How much do the electrons of Xe¹²⁺ repel?

Xe¹²⁺ (molybdenum-like xenon) has 42 electrons and a fixed nucleus, with H = Σᵢ(−½∇ᵢ² − 54/rᵢ) + W (continuum, nonrelativistic, atomic units), where W sums 1/rᵢⱼ over 861 pairs. Bound ⟨W⟩ and ⟨Σ1/rᵢ⟩ in an exact ground state, of energy E.

Bounds are rounded outwards (lower ones down, upper ones up). The gap and percentages come from the printed numbers.

The Hartree–Fock determinant [Kr] 4d⁶ ⁵D gives E ≤ −7185. So for any number t, a lower bound L on H + tW gives, in the ground state, t⟨W⟩ ≥ L − E ≥ L + 7185. Smearing the 42 electrons to Gaussians of width s lowers their repulsion, and their difference from a screening charge (charges q shaped like exp(−r²/a²)) has a positive Coulomb energy. Dropping that square gives Onsager's inequality W ≥ Σᵢu(rᵢ) − D, with u(r) = maxₛ[Σq erf(r/√(a² + s²))/r − 1/(√(2π)s)] and D = ΣΣqq′/√(π(a² + a′²)). That leaves independent electrons, whose lowest levels we add up. At t = 0, (q, a) = (1.8, 0.028), (6, 0.081), (16.7, 0.22), (17.4, 0.62) gives D ≤ 2445.18 (the unrounded sum of self-energies near 46.2, 177, 506, 195 and cross terms near 142, 153, 56.9, 482, 188, 498). At a few radii, with one term for each Gaussian and the smeared electron's self-energy last, adding the terms as rounded:

r | best s | u(r) | screened charge 54 − ru
0.02 | 0.020 | 53 + 80 + 85 + 32 − 20 = 230 | 49.4
0.05 | 0.029 | 33.1 + 70.7 + 83.5 + 31.6 − 13.8 = 205.1 | 43.7
0.1 | 0.045 | 17.9 + 52.4 + 78.7 + 31.3 − 8.9 = 171.4 | 36.9
0.2 | 0.074 | 9.0 + 29.7 + 64.9 + 30.4 − 5.4 = 128.6 | 28.3
0.5 | 0.17 | 3.60 + 12.00 + 33.03 + 25.36 − 2.35 = 71.64 | 18.2
1 | 0.36 | 1.80 + 6.00 + 16.69 + 16.56 − 1.11 = 39.94 | 14.1
2 | 0.85 | 0.90 + 3.00 + 8.34 + 8.64 − 0.47 = 20.41 | 13.2

Lower bounds on the filled levels of −½∇² − 54/r + u are 1s² −1235.40, 2s² −198.05, 2p⁶ −188.00, 3s² −48.69, 3p⁶ −44.27, 3d¹⁰ −35.83, 4s² −15.90, 4p⁶ −14.22, 4d⁶ −11.21, so E ≥ −4900.58 − 2445.18 ≥ −7346. That gap, 161 or 2.2% of the upper bound's size, gets divided by t, so t can't be small, while a large t distorts the atom.

The ground state's kinetic energy is |E| (virial theorem), so rescaling it gives the sharper 2|E| − t⟨W⟩ ≤ 2√(|E||L|). As |E| − √(|E||L|) grows with |E| here, 7185 may stand for |E|. The table shows both versions.

t | L | ⟨W⟩, plain | ⟨W⟩, rescaled
−1 | −10024 | ≤ 2839 | ≤ 2604
−0.95 | −9870 | ≤ 2827 | ≤ 2603
−0.7 | −9127 | ≤ 2775 | ≤ 2609
−0.5 | −8573 | ≤ 2776 | ≤ 2654
−0.3 | −8054 | ≤ 2897 | ≤ 2815
−0.15 | −7689 | ≤ 3360 | ≤ 3304
0.1 | −7130 | ≥ 550 | ≥ 551
0.2 | −6925 | ≥ 1300 | ≥ 1311
0.3 | −6731 | ≥ 1513 | ≥ 1538
0.5 | −6390 | ≥ 1590 | ≥ 1636
0.7 | −6108 | ≥ 1538 | ≥ 1601
1 | −5771 | ≥ 1414 | ≥ 1491

At t = −0.95, with u and D multiplied by 0.05, (q, a) = (1.6, 0.026), (5.4, 0.072), (16.1, 0.16), (18.8, 0.37) gives 0.05D ≤ 166.84 (the unrounded sum of self-energies near 1.96, 8.08, 32.3, 19.1 and cross terms near 6.37, 8.97, 4.58, 28.0, 15.2, 42.4) and, per electron, the lower bounds 1s² −1444.50, 2s² −354.29, 2p⁶ −353.64, 3s² −155.01, 3p⁶ −154.65, 3d¹⁰ −154.01, 4s² −86.36, 4p⁶ −86.18, 4d⁶ −85.85, so H + tW ≥ −9702.34 − 166.84 ≥ −9870. Hence ⟨W⟩ ≤ 2(7185 − √(7185 × 9870))/(−0.95) ≤ 2603.

At t = 0.5, with u and D multiplied by 1.5, (q, a) = (2, 0.03), (7.1, 0.094), (17.9, 0.3), (10.1, 1.1) gives 1.5D ≤ 2633.50 (the unrounded sum of self-energies near 79.8, 321, 639, 55.5 and cross terms near 244, 201, 31.1, 684, 110, 268) and, per electron, the lower bounds 1s² −1172.67, 2s² −155.48, 2p⁶ −142.34, 3s² −22.78, 3p⁶ −17.82, 3d¹⁰ −8.54, 4s² −1.84, 4p⁶ −0.65, 6 at the edge of the continuum −0.01, so H + tW ≥ −3755.86 − 2633.50 ≥ −6390. Hence ⟨W⟩ ≥ 2(7185 − √(7185 × 6390))/0.5 ≥ 1636.

So 1636 ≤ ⟨W⟩ ≤ 2603, around the determinant's 2318. The width is 42% of that value and 6.0 times the energy gap, and rescaling removed 18% of the plain interval. The virial theorem also gives 54⟨Σ1/rᵢ⟩ = ⟨W⟩ + 2|E|, so ⟨Σ1/rᵢ⟩ is between (1636 + 14370)/54 ≥ 296 and (2603 + 14692)/54 ≤ 321. The determinant has 2 × 53.5 + 2 × 12.3 + 6 × 12.3 + 2 × 4.5 + 6 × 4.4 + 10 × 4.3 + 2 × 1.9 + 6 × 1.8 + 6 × 1.7 ≈ 309, subshell by subshell. The ratio of repulsion to nuclear attraction, ⟨W⟩/(⟨W⟩ + 2|E|), lies between 0.100 and 0.154.